Which empty orbitals to use in a restricted T2′ condition: Mg₂⁻ at 5.50 Å (doublet), in cc-pVDZ

Mg₂⁻, with its nuclei 5.50 Å apart along z. We keep 5 electrons in 26 localized ROHF/cc-pVDZ orbitals of the doublet, and freeze 20 core electrons. Filled in Hartree–Fock: 1 = s(Mg1), 2 = s(Mg2). Half filled: 3 = πx(Mg1–Mg2). Empty: 4 = py(Mg1), 5 = pz(Mg1), 6 = πx*(Mg1–Mg2), 7 = py(Mg2), 8 = pz(Mg2). Outer (empty, and beyond the valence shells): 9–17 = s, px, py, pz, dxy, dyz, dz², dxz, dx²−y² on Mg1; 18–26 = s, px, py, pz, dxy, dyz, dz², dxz, dx²−y² on Mg2.

H is the Hamiltonian in these orbitals, defined by its integrals rounded to doubles, and E₀ is its lowest doublet energy, in this finite basis and not the continuum. Energies are in millihartree, measured from the Hartree–Fock energy, rounded to −399.18278 hartree. Hartree–Fock means the solution that our iterations reach, which need not be the lowest. Bounds are proved, rounding errors included, and other numbers are only computed. The bounds are rounded outwards, and the windows between them come from the printed numbers. A solve can stop short of its optimum, usually by under 0.1 millihartree, so two solves of the same program can differ slightly.

A lower bound L comes from a semidefinite program that writes H − L as a sum of squares, plus terms that vanish at this electron number and spin. The P, Q and G conditions supply the squares O†O in which O is a sum of terms a_p a_q (P), of terms a†_p a†_q (Q), or of terms a†_p a_q and a constant (G). The T2′ condition supplies (C + u)†(C + u) + (C + v)(C + v)†, whose three-body parts cancel. Here C is a sum of cubic terms a†_p a_q a_r, and u and v are sums of single annihilators. We take the state with S_z = S, and use the terms of T2′ that change S_z by ½. The dual program minimizes the energy over one- and two-electron density matrices that give the vanishing terms a zero mean and no allowed square a negative one. No real state need have these relaxed density matrices. A square's mean is a quadratic form in its coefficients, so each condition says that this form's matrix has no negative eigenvalue. To write it, we normal-order the terms with respect to Hartree–Fock, and count distinct products of spin-orbital operators as orthonormal.

An upper bound comes from a trial state, for which we try two or more choices of orbitals and starting point, suggested by a rough solve with T2′, and keep the most promising. Apart from the bound, we compute the state's second-order perturbation correction, from a random sample of its terms if there are too many to sum.

A selected-CI trial state of about 94,000 determinants in natural orbitals gives E₀ ≤ −82.96, and second-order perturbation theory would lower its energy by less than 0.01. P, Q and G give E₀ ≥ −91.89, so the window between the bounds is 8.93 wide.

The whole T2′ matrix has rows for 26³ = 17576 index triples pqr. To keep it small, we allow only the triples with at least two indices among the 3 occupied orbitals and k of the 23 empty ones, with any u and v. Rotating the empty orbitals among themselves changes neither E₀ nor the bound from P, Q and G, but it does change this restricted bound. So we compare several ways to choose and order them. For each we list the first few by their main components, with their Fock energies and their occupations in the trial state, which has 1.239 electrons in all the empty orbitals. Then for each k we give the share of those electrons that the k orbitals hold, from their unrounded occupations, and the lowest and fifth-lowest eigenvalues of the restricted matrix at the relaxed density matrices of P, Q and G. These are in thousandths. A negative eigenvalue is a violation, and any above −0.05 is shown as 0.

Canonical orbitals diagonalize the spin-averaged Fock matrix, lowest first.
number | main components | Fock energy | occupation
1 | 0.67 pz(Mg2) − 0.67 pz(Mg1) | 157 | 0.973
2 | 0.66 py(Mg2) + 0.66 py(Mg1) + 0.27 outer py(Mg2) | 158 | 0.038
3 | 0.94 πx*(Mg1–Mg2) | 160 | 0.039
4 | 0.66 py(Mg1) − 0.66 py(Mg2) + 0.26 outer py(Mg1) | 172 | 0.038
5 | 0.64 pz(Mg1) + 0.64 pz(Mg2) + 0.29 outer pz(Mg1) | 194 | 0.035
6 | 0.70 outer s(Mg2) + 0.70 outer s(Mg1) | 305 | 0.016
Restricted to the first k of these:
k | triples | share of the electrons | lowest eigenvalue | fifth | E₀ ≥ | gain
3 | 2376 | 85% | −21.3 | −16.2 | −89.81 | 2.08
5 | 3968 | 91% | −33.4 | −20.5 | −86.74 | 5.15
7 | 5800 | 93% | −36.1 | −21.2 | −85.59 | 6.30
9 | 7776 | 95% | −39.0 | −21.6 | −85.18 | 6.71
13 | 11776 | 98% | −41.4 | −22.0 | −84.55 | 7.34

Localized orbitals are those listed above, valence before outer, and then by falling occupation in the trial state.
number | main components | Fock energy | occupation
1 | pz(Mg1) | 208 | 0.488
2 | pz(Mg2) | 208 | 0.488
3 | py(Mg1) | 200 | 0.049
4 | py(Mg2) | 200 | 0.049
5 | πx*(Mg1–Mg2) | 192 | 0.048
6 | outer pz(Mg1) | 402 | 0.030
Restricted to the first k of these:
k | triples | share of the electrons | lowest eigenvalue | fifth | E₀ ≥ | gain
3 | 2376 | 83% | −23.0 | −11.7 | −89.54 | 2.35
5 | 3968 | 91% | −37.2 | −21.3 | −86.38 | 5.51
7 | 5800 | 95% | −37.8 | −21.6 | −85.83 | 6.06
9 | 7776 | 97% | −40.2 | −21.9 | −85.06 | 6.83
13 | 11776 | 99% | −41.4 | −22.0 | −84.58 | 7.31

Exchange orbitals diagonalize the exchange operator of the occupied orbitals that aren't frozen, largest first.
number | main components | Fock energy | occupation
1 | 0.97 πx*(Mg1–Mg2) | 246 | 0.049
2 | 0.65 pz(Mg1) − 0.65 pz(Mg2) − 0.26 outer pz(Mg1) | 270 | 0.660
3 | 0.65 py(Mg1) + 0.65 py(Mg2) − 0.28 outer py(Mg1) | 284 | 0.048
4 | 0.66 py(Mg2) − 0.66 py(Mg1) − 0.25 outer py(Mg2) | 287 | 0.046
5 | 0.67 pz(Mg2) + 0.67 pz(Mg1) | 299 | 0.041
6 | 0.67 outer px(Mg1) + 0.67 outer px(Mg2) | 423 | 0.012
Restricted to the first k of these:
k | triples | share of the electrons | lowest eigenvalue | fifth | E₀ ≥ | gain
3 | 2376 | 61% | −20.1 | −15.6 | −89.88 | 2.01
5 | 3968 | 68% | −34.6 | −20.3 | −86.60 | 5.29
7 | 5800 | 70% | −37.0 | −20.7 | −85.68 | 6.21
9 | 7776 | 71% | −38.0 | −20.9 | −85.32 | 6.57
13 | 11776 | 71% | −38.9 | −21.0 | −84.93 | 6.96

The trial state's natural orbitals diagonalize its density matrix, most occupied first.
number | main components | Fock energy | occupation
1 | 0.69 pz(Mg1) − 0.69 pz(Mg2) | 159 | 0.983
2 | 0.70 py(Mg1) + 0.70 py(Mg2) | 222 | 0.051
3 | 0.99 πx*(Mg1–Mg2) | 217 | 0.049
4 | 0.70 py(Mg2) − 0.70 py(Mg1) | 231 | 0.049
5 | 0.70 pz(Mg2) + 0.70 pz(Mg1) | 244 | 0.044
6 | 0.63 outer s(Mg2) + 0.63 outer s(Mg1) | 347 | 0.013
Restricted to the first k of these:
k | triples | share of the electrons | lowest eigenvalue | fifth | E₀ ≥ | gain
3 | 2376 | 87% | −24.1 | −18.0 | −89.57 | 2.32
5 | 3968 | 95% | −37.1 | −21.3 | −86.42 | 5.47
7 | 5800 | 97% | −39.4 | −21.7 | −85.49 | 6.40
9 | 7776 | 98% | −40.8 | −22.0 | −84.92 | 6.97
13 | 11776 | 99% | −42.0 | −22.1 | −84.38 | 7.51

Excess orbitals diagonalize the relaxed density matrix of P, Q and G minus the trial state's, largest first.
number | main components | Fock energy | occupation
1 | 0.69 py(Mg2) + 0.69 py(Mg1) | 162 | 0.043
2 | 0.98 πx*(Mg1–Mg2) | 167 | 0.045
3 | 0.69 py(Mg1) − 0.69 py(Mg2) | 181 | 0.045
4 | 0.70 pz(Mg2) + 0.70 pz(Mg1) | 211 | 0.042
5 | 0.64 outer px(Mg2) + 0.64 outer px(Mg1) − 0.29 outer dxz(Mg1) | 448 | 0.008
6 | 0.72 outer dxy(Mg1) + 0.69 outer dxy(Mg2) | 597 | 0.000
Restricted to the first k of these:
k | triples | share of the electrons | lowest eigenvalue | fifth | E₀ ≥ | gain
3 | 2376 | 11% | −15.0 | −7.4 | −90.76 | 1.13
5 | 3968 | 15% | −25.3 | −17.1 | −89.15 | 2.74
7 | 5800 | 15% | −25.7 | −17.2 | −88.99 | 2.90
9 | 7776 | 15% | −25.8 | −17.2 | −88.84 | 3.05
13 | 11776 | 16% | −27.6 | −17.6 | −87.70 | 4.19

All triples give E₀ ≥ −83.61, a window of 0.65, which is a gain of 8.28. As shares of that gain:
k | share of the triples | best orbitals | worst
3 | 14% | localized, 28% | excess, 14%
5 | 23% | localized, 67% | excess, 33%
7 | 33% | the trial state's natural, 77% | excess, 35%
9 | 44% | the trial state's natural, 84% | excess, 37%
13 | 67% | the trial state's natural, 91% | excess, 51%